The third electron miniband of a CdTe/CdMgTe superlattice with five layers in 12.4 nm

At zero in-plane momentum, an electron's envelope u(z) has H = −(d/dz) p (d/dz) + V, with p = (38.1/m) meV nm² for a relative mass m. These model layers repeat without end:

layer | material | d (nm) | V (meV) | m
1 | Cd0.7Mg0.3Te | 1.2 | 360 | 0.12
2 | CdTe | 4 | 0 | 0.1
3 | Cd0.7Mg0.3Te | 1.2 | 360 | 0.12
4 | CdTe | 4 | 0 | 0.1
5 | Cd0.9Mg0.1Te | 2 | 120 | 0.11

Enclose miniband 3 for all Bloch vectors, in meV.

All bounds are rounded outwards (lower ones down, upper ones up). Widths, gaps and percentages come from the printed bounds.

A free (Neumann) cut lets u jump, so it can only lower the levels. A hard (Dirichlet) one forces u = 0, and can only raise them. Neither leaves any dependence on the Bloch vector. Cutting all five interfaces leaves boxes with levels V + p(jπ/d)², from j = 0 if free and j = 1 if hard. Here p ≈ 317.50, 381.00, 317.50, 381.00, 346.364 and pπ²/d² ≈ 2176.1, 235.02, 2176.1, 235.02, 854.62. Rounded outwards, the free levels start 0, 0, 120, 235 and the hard ones 236, 236, 941, 941.

Cutting through the middles of layers 1 and 3 leaves two wells.

between layers | lowest free levels ≥ | lowest hard levels ≤
1 and 3 | 62.1, 279.5 | 135.7, 545.8
3 and 1 | 60.1, 214.5, 414.3 | 91.5, 334.7, 670.1

Sorted, these put miniband 3 in [214.5, 334.7] and miniband 4 above 279.5, which doesn't separate them.

Each level is certified by a count. A layer's solution with end values u and w gives ⟨H − E⟩ = a(u² + w²) − 2buw, where q = √(|E − V|/p), a = pq cot qd and b = pq/sin qd (hyperbolic if E < V). Adding these forms gives an exact Schur complement, a cyclic matrix in which neighbouring interfaces couple by −b (the last by +b if u is antiperiodic). So the levels below E number Σ ⌊qd/π⌋, over layers with E > V, plus that matrix's negative pivots (Wittrick–Williams).

By Floquet theory the bottom of miniband 3 is the third periodic level. At E = 234.2, with p and q unrounded in the later columns:

layer | E − V | q | qd | a | b
1 | −125.8 | 0.6295 | 0.755 | 313.09 | 241.00
2 | 234.2 | 0.7840 | 3.136 | −54458.69 | 54459.51
3 | −125.8 | 0.6295 | 0.755 | 313.09 | 241.00
4 | 234.2 | 0.7840 | 3.136 | −54458.69 | 54459.51
5 | 114.2 | 0.5742 | 1.148 | 89.39 | 218.05

From the interface before layer 1, the diagonal is 402.48, −54145.60, −54145.60, −54145.60, −54369.30 and the corner entry −218.05. These rounded entries have pivots 402, −54290, 484, −54266, 0.76, of the same signs as the exact ones, so the count is 0 + 2 = 2 and the bottom is above 234.2.

The top of miniband 3 is the third antiperiodic level. At E = 281.7:

layer | E − V | q | qd | a | b
1 | −78.3 | 0.4966 | 0.596 | 295.18605 | 249.54870
2 | 281.7 | 0.8599 | 3.439 | 1067.10682 | −1116.26371
3 | −78.3 | 0.4966 | 0.596 | 295.18605 | 249.54870
4 | 281.7 | 0.8599 | 3.439 | 1067.10682 | −1116.26371
5 | 161.7 | 0.6833 | 1.367 | 49.02525 | 241.68259

From the interface before layer 1, the diagonal is 344.21130, 1362.29287, 1362.29287, 1362.29287, 1116.13207 and the corner entry 241.68259. These rounded entries have pivots 344, 1181, 308, 1160, −0.0016, of the same signs as the exact ones, so the count is 2 + 1 = 3 and the top is below 281.7.

Bisecting on the same count gives the levels for each choice of cut:

cut at | bottom ≥ | top ≤ | excess over the last row's width | time
every interface | 120 | 941 | 1632% | –
every barrier | 214.5 | 334.7 | 154% | 0.3 s
middle of layer 1 only | 229.6 | 287.3 | 22% | 75 ms on average
middle of layer 2 only | 110 | 335 | 375% | –
middle of layer 3 only | 230.0 | 293.9 | 35% | –
middle of layer 4 only | 120 | 312 | 305% | –
middle of layer 5 only | 234.2 | 329.2 | 100% | –
no cut | 234.29 | 281.70 | – | 62 ms

The free cut in layer 1 loses about 4.7 at the bottom. Adding γu² just after it and subtracting γu² just before it changes nothing in the uncut crystal, but makes the bound 233.09 at γ = −36, 234.29 at γ = −73 and 228.27 at γ = −150 meV nm. These γ are chosen from the uncut crystal's edge state, as about half, once and twice its p(du/dz)/u ≈ −72.8 there.

With no cut, the bottom is also at most 234.30 and the top at least 281.69, so the width lies in [47.39, 47.41]. Miniband 2 ends in [109.82, 109.83], so the gap below lies in [124.46, 124.48]. Miniband 4 starts in [335.31, 335.32], so the gap above lies in [53.61, 53.63].